Do the charges −1, −0.95 and 1 bind at masses 1, 1/2 and 0.1?

In the 3D continuum (ħ = 1), three particles with masses 1, 1/2 and 0.1 and charges −1, −0.95 and 1 have
H = p₁²/2 + p₂² + 5p₃² + 0.95/r₁₂ − 1/r₁₃ − 0.95/r₂₃.
E is the bottom of the spectrum at zero total momentum.

Final and intermediate bounds are rounded outwards (lower ones down, upper ones up), with their coefficients rounded in the safe direction. Percentages come from the printed numbers.

1. The threshold. The atom 13 has reduced mass 1/11 and energy −1/22 and the atom 23 has reduced mass 1/12 and energy −361/9600, so binding means E < −1/22 ≈ −0.045455.

2. One exponential. Any state's mean energy bounds E from above. Put r₁₂ = x + y, r₁₃ = x + z, r₂₃ = y + z, with volume r₁₂r₁₃r₂₃ dx dy dz. For the weight exp(−αx − βy − γz), let Π = αβγ. In units of 1/Π³, the overlap (the integral of 1) is 2(α + β + γ)(αβ + αγ + βγ) − 4Π, and the integral of 1/r₁₂ is 2α²β² + (α + β + γ)Π. By parts, ψ = e^(−F) has ⟨p²⟩ = ⟨∇²F⟩/2. Between two exponentials with exponents a, b and a′, b′ at a particle, its p² gives (a + b)(a′ + b′) − (ab′ + a′b)(1 − cos θ), with θ the angle there, and the integral of 1 − cos θ₁ is 4α²(β + γ). Take ψ = exp(−r₁₂/2 − 13r₁₃/2).
ψ² has (α, β, γ) = (14, 1, 13), Π = 182 and overlap 2·28·209 − 4·182 = 10976. 1/r₁₂ gives 2·14² + 5096 = 5488, 1/r₁₃ gives 2·182² + 5096 = 71344 and 1/r₂₃ gives 2·13² + 5096 = 5434.
Then p₁² gives (1/2)·5488 + (13/2)·71344 = 466480, p₂² gives (1/2)·5488 = 2744 and p₃² gives (13/2)·71344 = 463736. The kinetic energy is (1/2)·466480 + 2744 + 5·463736 = 2554664 and the net attraction is −0.95·5488 + 71344 + 0.95·5434 = 71292.7.
Multiplying the exponents by λ gives ⟨H⟩ ≤ 232.75λ² − 6.49532λ. At λ ≈ 0.01395, E ≤ −6.49532²/(4·232.75) ≤ −0.045315. That is 0.31% above −1/22.

3. Two exponentials. Take ψ = φ + 0.8χ, with φ = exp(−5r₁₃ − 6r₂₃) and χ = exp(−r₁₂ − 9r₁₃).
φ² has (α, β, γ) = (10, 12, 22), Π = 2640 and overlap 2·44·604 − 4·2640 = 42592. 1/r₁₂ gives 2·120² + 116160 = 144960, 1/r₁₃ gives 2·220² + 116160 = 212960 and 1/r₂₃ gives 2·264² + 116160 = 255552.
Then p₁² gives 5·212960 = 1064800, p₂² gives 6·255552 = 1533312 and p₃² gives 5·212960 + 6·255552 = 2598112. The kinetic energy is (1/2)·1064800 + 1533312 + 5·2598112 = 15056272 and the net attraction is −0.95·144960 + 212960 + 0.95·255552 = 318022.4.
φχ has (α, β, γ) = (15, 7, 20), Π = 2100 and overlap 2·42·545 − 4·2100 = 37380. 1/r₁₂ gives 2·105² + 88200 = 110250, 1/r₁₃ gives 2·300² + 88200 = 268200 and 1/r₂₃ gives 2·140² + 88200 = 127400. The three 1 − cos θ give 24300, 6860 and 35200.
Then p₁² gives 50·37380 − 5·24300 = 1747500, p₂² gives 6·37380 − 6·6860 = 183120 and p₃² gives 99·37380 − 54·35200 = 1799820. The kinetic energy is (1/2)·1747500 + 183120 + 5·1799820 = 10055970 and the net attraction is −0.95·110250 + 268200 + 0.95·127400 = 568985/2.
χ² has (α, β, γ) = (20, 2, 18), Π = 720 and overlap 2·40·436 − 4·720 = 32000. 1/r₁₂ gives 2·40² + 28800 = 32000, 1/r₁₃ gives 2·360² + 28800 = 288000 and 1/r₂₃ gives 2·36² + 28800 = 31392.
Then p₁² gives 32000 + 9·288000 = 2624000, p₂² gives 32000 and p₃² gives 9·288000 = 2592000. The kinetic energy is (1/2)·2624000 + 32000 + 5·2592000 = 14304000 and the net attraction is −0.95·32000 + 288000 + 0.95·31392 = 287422.4.
Relative to φ², the other two have the weights 1.6·(44/35)³ ≈ 3.178878 and 0.64·(11/3)³ ≈ 31.54963. The sums are about 1171007 for the norm, 498308900 for the kinetic energy and 10290460 for the attraction.
Multiplying the exponents by λ gives ⟨H⟩ ≤ 425.539λ² − 8.78770λ. At λ ≈ 0.01033, E ≤ −8.78770²/(4·425.539) ≤ −0.045368.

Result: E ≤ −1/22, the threshold itself. The trial states reach only −0.045368, so they fail to prove binding. A large basis reaches −0.046865 (uncertified).

Second case. Three particles with masses 1, 1/2 and 0.1 and charges −1, −1.05 and 1 have
H = p₁²/2 + p₂² + 5p₃² + 1.05/r₁₂ − 1/r₁₃ − 1.05/r₂₃.

1. The threshold. The atom 13 has reduced mass 1/11 and energy −1/22 and the atom 23 has reduced mass 1/12 and energy −0.0459375, so binding means E < −0.0459375. Far away, particle 1 feels 1/(20r), so any binding has to come from short distances.

2. One exponential. Take ψ = exp(−r₁₂/2 − 13r₂₃/2).
ψ² has (α, β, γ) = (1, 14, 13), Π = 182 and overlap 2·28·209 − 4·182 = 10976. 1/r₁₂ gives 2·14² + 5096 = 5488, 1/r₁₃ gives 2·13² + 5096 = 5434 and 1/r₂₃ gives 2·182² + 5096 = 71344.
Then p₁² gives (1/2)·5488 = 2744, p₂² gives (1/2)·5488 + (13/2)·71344 = 466480 and p₃² gives (13/2)·71344 = 463736. The kinetic energy is (1/2)·2744 + 466480 + 5·463736 = 2786532 and the net attraction is −1.05·5488 + 5434 + 1.05·71344 = 74582.8.
Multiplying the exponents by λ gives ⟨H⟩ ≤ 253.875λ² − 6.79508λ. At λ ≈ 0.01338, E ≤ −6.79508²/(4·253.875) ≤ −0.045468. That is 1.0% above −0.0459375.

3. Two exponentials. Take ψ = φ + 0.9χ, with φ = exp(−r₁₂ − 11r₁₃ − 2r₂₃) and χ = exp(−r₁₂ − 2r₁₃ − 11r₂₃).
φ² has (α, β, γ) = (24, 6, 26), Π = 3744 and overlap 2·56·924 − 4·3744 = 88512. 1/r₁₂ gives 2·144² + 209664 = 251136, 1/r₁₃ gives 2·624² + 209664 = 988416 and 1/r₂₃ gives 2·156² + 209664 = 258336.
Then p₁² gives 251136 + 11·988416 = 11123712, p₂² gives 251136 + 2·258336 = 767808 and p₃² gives 11·988416 + 2·258336 = 11389248. The kinetic energy is (1/2)·11123712 + 767808 + 5·11389248 = 63275904 and the net attraction is −1.05·251136 + 988416 + 1.05·258336 = 995976.
φχ has (α, β, γ) = (15, 15, 26), Π = 5850 and overlap 2·56·1005 − 4·5850 = 89160. 1/r₁₂ gives 2·225² + 327600 = 428850, 1/r₁₃ gives 2·390² + 327600 = 631800 and 1/r₂₃ gives 2·390² + 327600 = 631800. The three 1 − cos θ give 36900, 36900 and 81120.
Then p₁² gives 36·89160 − 13·36900 = 2730060, p₂² gives 36·89160 − 13·36900 = 2730060 and p₃² gives 169·89160 − 125·81120 = 4928040. The kinetic energy is (1/2)·2730060 + 2730060 + 5·4928040 = 28735290 and the net attraction is −1.05·428850 + 631800 + 1.05·631800 = 1689795/2.
χ² has (α, β, γ) = (6, 24, 26), Π = 3744 and overlap 2·56·924 − 4·3744 = 88512. 1/r₁₂ gives 2·144² + 209664 = 251136, 1/r₁₃ gives 2·156² + 209664 = 258336 and 1/r₂₃ gives 2·624² + 209664 = 988416.
Then p₁² gives 251136 + 2·258336 = 767808, p₂² gives 251136 + 11·988416 = 11123712 and p₃² gives 2·258336 + 11·988416 = 11389248. The kinetic energy is (1/2)·767808 + 11123712 + 5·11389248 = 68453856 and the net attraction is −1.05·251136 + 258336 + 1.05·988416 = 1032480.
Relative to φ², the other two have the weights 1.8·(16/25)³ = 0.4718592 and 0.81·1³ = 0.81. The sums are about 202277.69 for the norm, 132282540 for the kinetic energy and 2230957.5 for the attraction.
Multiplying the exponents by λ gives ⟨H⟩ ≤ 653.966λ² − 11.0291λ. At λ ≈ 0.008432, E ≤ −11.0291²/(4·653.966) ≤ −0.046501.

Result: E ≤ −0.046501. The system is bound by at least 0.046501 − 0.0459375 ≥ 0.000563, or about 1.2% of the atom's binding energy, which step 2's state missed. A large basis gives −0.049010 (uncertified), so the proof finds about 18% of the binding.
Step 3's state has ⟨1/r₁₂⟩ ≤ 0.0274, ⟨1/r₁₃⟩ ≈ 0.0624 and ⟨1/r₂₃⟩ ≈ 0.0566. So it stays below −0.0459375 while the coefficient of 1/r₁₂ is under 1.05 + 0.000563/0.0274 ≥ 1.070.